Eight strictly correlated electrons in a dome-shaped dot with a Gaussian core

In the continuous plane, eight electrons have a density ρ that is the sum of a part ∝ exp(−r²), holding 1, and a part ∝ (1 − r²/100)³ for r < 10, holding 7. Pairs at distance d repel with w = 1/d. V is the least mean repulsion of any plan, a joint distribution of the 8 positions with density ρ.

Bounds on V are rounded outwards (lower ones down, upper ones up), and percentages come from the printed numbers unless stated otherwise.

A first bound uses only ∫r²ρ = 1·1 + 7·20 = 141. As Σ_{i<j} d² = 8Σ|r_i|² − |Σr_i|², the mean d² of the 28 pairs is at most (2/7)·141 ≈ 40.3, and since w is falling and convex in d², V is at least 28 times w at that d²: V ≥ 4.41.

Upper bounds. The mean number N(r) within r is 1, 2, … at r = 1.07, 1.97, 2.84, 3.61, 4.37, 5.19, 6.21. Cut ρ into 1600 thin annuli of equal weight, deal them into 200 equally likely configurations, optimize each one's angles and rotate it at random. Placing electrons at N(r) = t, 1 + t, 2 + t, … for 0 < t < 1 gives V ≤ 5.7977, the zigzag t, 2 − t, 2 + t, 4 − t, 4 + t, … gives 5.7469, and annealing the deal gives 5.7424 (4 s).

Lower bounds. Suppose w ≥ g = u(r) + u(r′) + Σ_{l≤L} K_l(r, r′) cos lθ at all radii and mutual angles θ, where each kernel K_l is positive semidefinite. Summed over all pairs and self-pairs, its term is a sum of squared multipole moments, which average at least those of ρ (zero for l > 0). So V ≥ 7∫ρu + ½∬ρρK₀ − ½Σ∫ρK_l(r, r). A semidefinite program finds g in 18 radial splines, and interval arithmetic checks it everywhere, lowering it slightly where needed. Gaps to the best plan are relative to its repulsion:
L | unknowns | V ≥ | gap | time | g at r = r′ = 3.6
0 | 171 | 4.5481 | 21% | 5 s | 0.139
1 | 342 | 5.4698 | 4.7% | 8 s | 0.194 + 0.072 cos θ
2 | 513 | 5.6836 | 1.0% | 8 s | 0.224 + 0.115 cos θ + 0.030 cos 2θ
3 | 684 | 5.7332 | 0.16% | 9 s | 0.240 + 0.138 cos θ + 0.046 cos 2θ + 0.011 cos 3θ
4 | 855 | 5.7353 | 0.12% | 11 s | 0.244 + 0.144 cos θ + 0.051 cos 2θ + 0.015 cos 3θ + 0.002 cos 4θ
6 | 1197 | 5.7356 | 0.12% | 15 s | 0.244 + 0.144 cos θ + 0.050 cos 2θ + 0.015 cos 3θ + 0.002 cos 4θ
Terms of g under 0.0005 in size are left out.

So 5.7356 ≤ V ≤ 5.7424. What follows is uncertified. In the best plan, multipole fluctuations account for 3% of the unrounded gap (l = 0), 17% (l = 1), 11% (l = 2), 4% (l = 3) and 6% (l = 4). The rest is any other l, w − g on the plan's pairs, and discretization.

The bound's derivative approximates the Kantorovich potential v = δV/δρ; a trap −v would balance the repulsion. The last three columns are averages over the best plan, for an electron at r and for the count within r:
r | N(r) | ρ | v − v(7.7) | r² × outward force | distance to nearest neighbour | count's variance
0.41 | 0.20 | 0.36 | 1.55 | 0.02 | 2.2 | 0.16
0.76 | 0.60 | 0.27 | 1.48 | 0.13 | 2.1 | 0.24
1.4 | 1.39 | 0.13 | 1.30 | 0.58 | 2.1 | 0.24
2.1 | 2.14 | 0.082 | 1.09 | 1.30 | 2.3 | 0.28
2.7 | 2.83 | 0.071 | 0.922 | 1.97 | 2.7 | 0.14
3.3 | 3.59 | 0.063 | 0.763 | 2.80 | 3.1 | 0.44
3.9 | 4.38 | 0.054 | 0.617 | 3.57 | 3.3 | 0.49
4.5 | 5.17 | 0.045 | 0.486 | 4.24 | 3.7 | 0.25
5.1 | 5.90 | 0.036 | 0.369 | 4.78 | 4.1 | 0.36
5.8 | 6.64 | 0.026 | 0.249 | 5.32 | 4.5 | 0.30
6.8 | 7.42 | 0.014 | 0.106 | 5.95 | 5.2 | 0.25
7.7 | 7.81 | 0.0060 | 0 | 6.34 | 5.6 | 0.15

How closely the rounded series for g follow w at r = r′ = 3.6 (rounded and not yet lowered, they can slightly exceed it):
θ | w | L = 1 | L = 2 | L = 4 | L = 6
15° | 1.064 | 0.264 | 0.361 | 0.439 | 0.438
30° | 0.537 | 0.256 | 0.339 | 0.393 | 0.393
45° | 0.363 | 0.245 | 0.305 | 0.333 | 0.333
60° | 0.278 | 0.230 | 0.267 | 0.275 | 0.275
75° | 0.228 | 0.213 | 0.228 | 0.227 | 0.228
90° | 0.196 | 0.194 | 0.194 | 0.195 | 0.196
105° | 0.175 | 0.175 | 0.168 | 0.174 | 0.175
120° | 0.160 | 0.158 | 0.152 | 0.161 | 0.161
150° | 0.144 | 0.132 | 0.139 | 0.144 | 0.143
180° | 0.139 | 0.122 | 0.139 | 0.138 | 0.137

Each program's dual is a relaxed pair distribution. In any plan 8 + 2⟨Σ_{i<j} cos lθ⟩ is a mean square, but these distributions need to keep it nonnegative only for l ≤ L:
l | L = 1 | L = 2 | L = 4 | L = 6 | plan
1 | 0.4 | 0.1 | 0.2 | 0.2 | 0.2
2 | −42 | 2.1 | 1.2 | 1.3 | 1.2
3 | 25 | −28 | 4 | 4 | 2.3
4 | 47 | 31 | 2.2 | 1.8 | 2.3
5 | −15 | 3 | 20 | 19 | 15
6 | −16 | 24 | 12 | 16 | 4

Some of the plan's configurations, as radii and angles from the outermost, with their repulsion before rounding:
7.0 at 0°, 6.2 at 177°, 5.3 at 264°, 3.3 at 53°, 3.0 at 124°, 2.5 at 321°, 2.0 at 216°, 0.29 at 55°: repulsion 5.68
6.3 at 0°, 6.3 at 167°, 5.0 at 84°, 3.6 at 299°, 3.6 at 228°, 1.9 at 30°, 1.9 at 137°, 0.51 at 264°: repulsion 5.75
7.8 at 0°, 5.4 at 168°, 4.7 at 94°, 3.9 at 300°, 3.2 at 230°, 2.6 at 30°, 1.4 at 138°, 0.68 at 303°: repulsion 5.72
6.1 at 0°, 5.9 at 155°, 4.6 at 78°, 4.0 at 294°, 3.9 at 220°, 1.7 at 21°, 1.6 at 133°, 0.84 at 260°: repulsion 5.82
5.9 at 0°, 5.8 at 150°, 4.4 at 75°, 4.2 at 292°, 4.1 at 217°, 1.6 at 17°, 1.5 at 133°, 1.0 at 256°: repulsion 5.84